How much charge puts ClNa²⁷⁺'s 2pπ level at −72?

An electron in ℝ³ has H = −½Δ − λ(17/r_A + 11/r_B) in atomic units, with A and B fixed 0.25 apart. 2pπ is the lowest level with axial angular momentum 1. We enclose the coupling λ at which its energy is −72.

Bounds are rounded outwards (lower ones down, upper ones up), and the denominator ⟨P·WP⟩ is rounded down. Gaps come from the printed bounds.

Put ξ = (r_A+r_B)/0.25, η = (r_B−r_A)/0.25 and ψ = (x+iy)e^(−1.5ξ)P(ξ,η), with AB along z. Times 2r_Ar_B, the equation becomes LP = λWP, with W = 7ξ + 1.5η ≥ 5.5 and
LP = −(ξ²−1)(P_ξξ − 3P_ξ) − 4ξ(P_ξ − 1.5P) − (1−η²)(P_ηη − 2.25P) + 4ηP_η.
L is symmetric for the weight [(ξ²−1)(1−η²)]e^(−3ξ), under which ξ and η are independent, with ⟨ξ⟩ = 7/4, ⟨ξ²⟩ = 10/3, ⟨ξ³⟩ = 251/36, ⟨ξ⁴⟩ = 145/9, ⟨η²⟩ = 1/5, ⟨η⁴⟩ = 3/35, ⟨η⁶⟩ = 1/21 and ⟨η⁸⟩ = 1/33.

λ is the lowest eigenvalue of this problem, and Temple's bound needs a floor ρ under the second. The values of 1/λ are the eigenvalues of the attraction relative to −½Δ + 72. For one charge Z they are (1/12)Z times 1/2 (once), 1/3, 1/4, …, from hydrogen's levels at m = 1. By Weyl's inequality, the sum's second is at most A's second plus B's first. So 1/λ₂ ≤ (17/12)(1/3) + (11/12)(1/2), and ρ = 72/67 will do. Adding the two top ones already gives λ ≥ 6/7.

L acts as
L(1) = 2.25 + 6ξ − 2.25η²,
L(η) = 6.25η + 6ξη − 2.25η³,
L(ξ) = −3 − 1.75ξ + 9ξ² − 2.25ξη²,
L(η²) = −2 + 12.25η² + 6ξη² − 2.25η⁴,
so P = 6 + ξ + 3η + 2η² has LP = 6.5 + 34.25ξ + 18.75η + 9ξ² + 18ξη + 11η² + 9.75ξη² − 6.75η³ − 4.5η⁴ and WP = 42ξ + 9η + 7ξ² + 22.5ξη + 4.5η² + 14ξη² + 3η³.
Then ⟨P·LP⟩/⟨P·WP⟩ ≈ 879.324/889.015, the mean, is between 0.989 and 0.9891, so λ ≤ 0.9891. The residual f = LP − 0.99WP is
6.5 − 7.33ξ + 9.84η + 2.07ξ² − 4.275ξη + 6.545η² − 4.11ξη² − 9.72η³ − 4.5η⁴.
Averaged over η, f² is about 63.201 − 132.06ξ + 101.61ξ² − 33.749ξ³ + 4.2849ξ⁴, and its exact coefficients give ⟨f²⟩ ≤ 4.54. The variance is at most ⟨f²/W⟩/⟨P·WP⟩, and W ≥ 5.5 puts that under 4.54/(5.5×889.015) ≤ 0.000929. Temple's bound, mean − variance/(ρ − mean), is λ ≥ 0.989 − 0.000929/(72/67 − 0.9891) ≥ 0.978.

Goerisch's device recovers what W ≥ 5.5 wastes: for any polynomial w, ⟨f²/W⟩ ≤ 2⟨fw⟩ − ⟨Ww²⟩ + ⟨(f−Ww)²⟩/5.5. From 0.826 at w = 0, the best w of degrees (0,1) in ξ and η gives 0.643 (λ ≥ 0.9805), (1,2) gives 0.438 (λ ≥ 0.9832), (1,4) gives 0.345 (λ ≥ 0.9844), (2,6) gives 0.289 (λ ≥ 0.9851) and (4,8) gives 0.277 (λ ≥ 0.9853).

At w = 0, dropping any term but the 6 from 6 + ξ + 3η + 2η² leaves [0.900, 1.000] without 3η, [0.945, 0.992] without ξ and [0.924, 0.992] without 2η².

Lehmann's method maximizes Temple's bound over all P of given degrees in ξ and η, still with ρ = 72/67. The small w has the same degrees as P, and the large w, which the gap refers to, one more in ξ and two more in η. Each row raises whichever degree turns out to help more.
degrees | λ ≥ (small w) | λ ≥ (large w) | λ ≤ | gap/λ | time
(0,0) | 0.812 | 0.907 | 1.005 | 9.9% | 3 ms
(0,1) | 0.892 | 0.942 | 0.995 | 5.4% | 5 ms
(0,2) | 0.951 | 0.970 | 0.991 | 2.1% | 9 ms
(1,2) | 0.9840 | 0.9862 | 0.9887 | 0.25% | 20 ms
(1,3) | 0.98686 | 0.98766 | 0.98858 | 0.093% | 30 ms
(2,3) | 0.98812 | 0.98832 | 0.98853 | 0.021% | 60 ms
(2,4) | 0.988377 | 0.988442 | 0.988520 | 0.0079% | 90 ms
(3,4) | 0.988493 | 0.988504 | 0.988517 | 0.0013% | 0.2 s
(4,4) | 0.9885081 | 0.9885120 | 0.9885162 | 0.00042% | 0.3 s

By scaling, charges 17 and 11 at the distance 0.25λ have the energy (−72)/λ². By the virial theorem, distance times energy falls as they part, so ClNa²⁷⁺ at 0.25 has 2pπ below (−72)/0.988517 ≤ −72.83.